Contact forces on a line: energy bounds for AABBC with masses 1 : 1 : 6

Particles on a continuous line, at zero total momentum, have H = Σpᵢ²/2mᵢ − Σgᵢⱼ δ(xᵢ − xⱼ), with ħ = 1, masses m_A = 1, m_B = 1 and m_C = 6, and couplings g_AA = 2, g_AB = 1, g_AC = 3, g_BB = 0 and g_BC = −1. Like particles are bosons. Bound the bottom E of the spectrum of AABBC, and test its stability.

Bounds given as decimals are rounded outwards (lower ones down, upper ones up), and decimal values of ε down. Percentages come from the printed numbers.

Pairs. If the kinetic energy is shared out as Σaᵢⱼpᵢⱼ², with pᵢⱼ conjugate to xᵢ − xⱼ, each attractive pair contributes at least −g²/4a. With μ the reduced mass, the naive a = 1/(8μ) drops the pairs' overall motion, and Hall and Post's a = (mᵢ + mⱼ)/(2μΣm) does not. Their optimized version also mixes spectators' momenta into each pᵢⱼ (particles are numbered alphabetically). Percentages are gaps to the best upper bound, relative to its size.
The attractive pairs AA, AB and AC get a = (1/4, 1/4, 7/48) and E ≥ −4 + 4 × (−1) + 2 × (−108/7) = −272/7 (228%), or a = (1/5, 1/5, 49/120) and E ≥ −5 + 4 × (−5/4) + 2 × (−270/49) = −1030/49 (78%). With p₁₂ = (p₁ − p₂)/2, p₁₃ = (p₁ − p₃)/2 + (104/291)p₂ + (1/3)p₄ + (211/582)p₅ and p₁₅ = (p₁ − p₅)/2 − (31/104)p₂ − (7/26)(p₃ + p₄), the shares can be a = (0.3940, 0.3583, 0.4527), rounded down, and E ≥ −15.27 (29%).

Orderings. Cut space into the orderings of the particles, and split each contact's g into shares y and y′ for the two orderings that meet there. In one ordering, give the particles numbers u that step up by y from left to right. Completing the squares |∂ᵢΨ + 2mᵢuᵢΨ|², with Σmu shifted to 0, absorbs those shares and leaves the energy ε = −2[Σmu² − (Σmu)²/Σm], so E ≥ min ε. One choice is y = g/2. Another is Barta's, 2mᵢuᵢ = −∂ᵢ ln ψ for ψ = exp(−Σκᵢⱼ|xᵢ − xⱼ|) with κ = μg, and then ε is ψ's local energy. Mirror images are counted together.
Here κ = 1 (AA), 1/2 (AB), 18/7 (AC), 0 (BB) and −6/7 (BC).
ordering | ε for y = g/2 | 2mu from ψ | its ε
AABBC | −3 | −32/7, −18/7, 13/7, 13/7, 24/7 | −891/49
AABCB | −14/5 | −32/7, −18/7, 13/7, 36/7, 1/7 | −867/49
AACBB | −13 | −32/7, −18/7, 48/7, 1/7, 1/7 | −867/49
ABABC | −14/5 | −32/7, 6/7, −11/7, 13/7, 24/7 | −723/49
ABACB | −341/20 | −32/7, 6/7, −11/7, 36/7, 1/7 | −699/49
ABBAC | −101/5 | −32/7, 6/7, 6/7, −4/7, 24/7 | −604/49
ABBCA | −17/4 | −32/7, 6/7, 6/7, −12/7, 32/7 | −1072/49
ABCAB | −49/5 | −32/7, 6/7, 0, 25/7, 1/7 | −843/49
ABCBA | −1 | −32/7, 6/7, 0, −6/7, 32/7 | −1060/49
ACABB | −109/5 | −32/7, 12/7, 18/7, 1/7, 1/7 | −687/49
ACBAB | −101/20 | −32/7, 12/7, −6/7, 25/7, 1/7 | −855/49
BAABC | −31/5 | −1/7, −25/7, −11/7, 13/7, 24/7 | −506/49
BAACB | −97/4 | −1/7, −25/7, −11/7, 36/7, 1/7 | −482/49
BABAC | −134/5 | −1/7, −25/7, 6/7, −4/7, 24/7 | −387/49
BACAB | −25 | −1/7, −25/7, 0, 25/7, 1/7 | −626/49
BBAAC | −33 | −1/7, −1/7, −18/7, −4/7, 24/7 | −219/49
Halving is limited by BBAAC, where u = (0, 0, 1/2, 3/2, 3) and E ≥ −2[113/2 − 20²/10] = −33 (179%). Barta's choice is limited by ABBCA, and gives E ≥ −1072/49 (85%).

Best shares. Maximizing min ε, with y + y′ ≥ g at each contact, is a convex problem, whose solution is rounded here. The last column compares its multipliers with the orderings' probabilities in the best one-term trial state, each rounded so that they add up to 1.
ordering | y | ε | probability
AABBC | 1, 1.82, 0, −0.86 | −12.20 | 0.007 / 0.003
AABCB | 1, 2.01, −0.85, −0.14 | −12.15 | 0.037 / 0.024
AACBB | 1, 1.4, −0.15, 0 | −12.17 | 0.121 / 0.112
ABABC | 2.08, −0.82, 1.82, −0.84 | −12.13 | 0.009 / 0.005
ABACB | 2.18, −1.01, 1.29, −0.16 | −12.13 | 0.054 / 0.037
ABBAC | 2.15, 0, −0.82, 1.19 | −12.13 | 0.013 / 0.007
ABBCA | 2.05, 0, −0.45, 1.81 | −12.24 | 0.020 / 0.010
ABCAB | 2.16, −0.49, 1.71, −1.2 | −12.22 | 0.075 / 0.052
ABCBA | 2.2, −0.55, −0.55, 2.2 | −12.10 | 0.009 / 0.005
ACABB | 1.74, 1.6, −1.06, 0 | −12.17 | 0.150 / 0.168
ACBAB | 1.78, −0.51, 2.06, −1.05 | −12.16 | 0.064 / 0.052
BAABC | −1.08, 1, 1.91, −0.82 | −12.23 | 0.027 / 0.027
BAACB | −1.18, 1, 1.33, −0.18 | −12.13 | 0.170 / 0.197
BABAC | −1.15, 2.06, −0.91, 1.22 | −12.14 | 0.037 / 0.038
BACAB | −1.16, 1.67, 1.67, −1.16 | −12.20 | 0.130 / 0.141
BBAAC | 0, −1.06, 1, 1.26 | −12.15 | 0.077 / 0.122
So E ≥ −12.24, and with six decimals in y, E ≥ −12.17 (2.9%, 0.1 s).

Upper bounds. The state exp(−Σ c × gap between neighbours) is continuous if each rate c depends only on the two groups that the gap separates, and an ordering then has weight Π1/c, as does its mirror image.
Barta's ψ has c = 32/7 (A|ABBC), 1/7 (B|AABC), 24/7 (C|AABB), 50/7 (AA|BBC), 26/7 (AB|ABC), 20/7 (AC|ABB), 2/7 (BB|AAC) and 37/7 (BC|AAB), and the weighted mean of its ε gives E ≤ −10.62. Rates (4, 0.74, 5.5, 6.3, 4.2, 4.2, 1.3, 6) give −11.72, and a sum of six such terms gives −11.83 (11 s).

Result. The same method bounds the fragments, whose energies are the break-up thresholds. For the whole cluster, −12.17 ≤ E ≤ −11.83. The thresholds obey E(AABC) ≥ −11.63, E(AAC) + E(BB) ≥ −11.10, E(ABB) + E(AC) ≥ −4.40 and E(ABC) + E(AB) ≥ −4.20, and the rest are no lower than the last, so AABBC is stable by at least 0.20.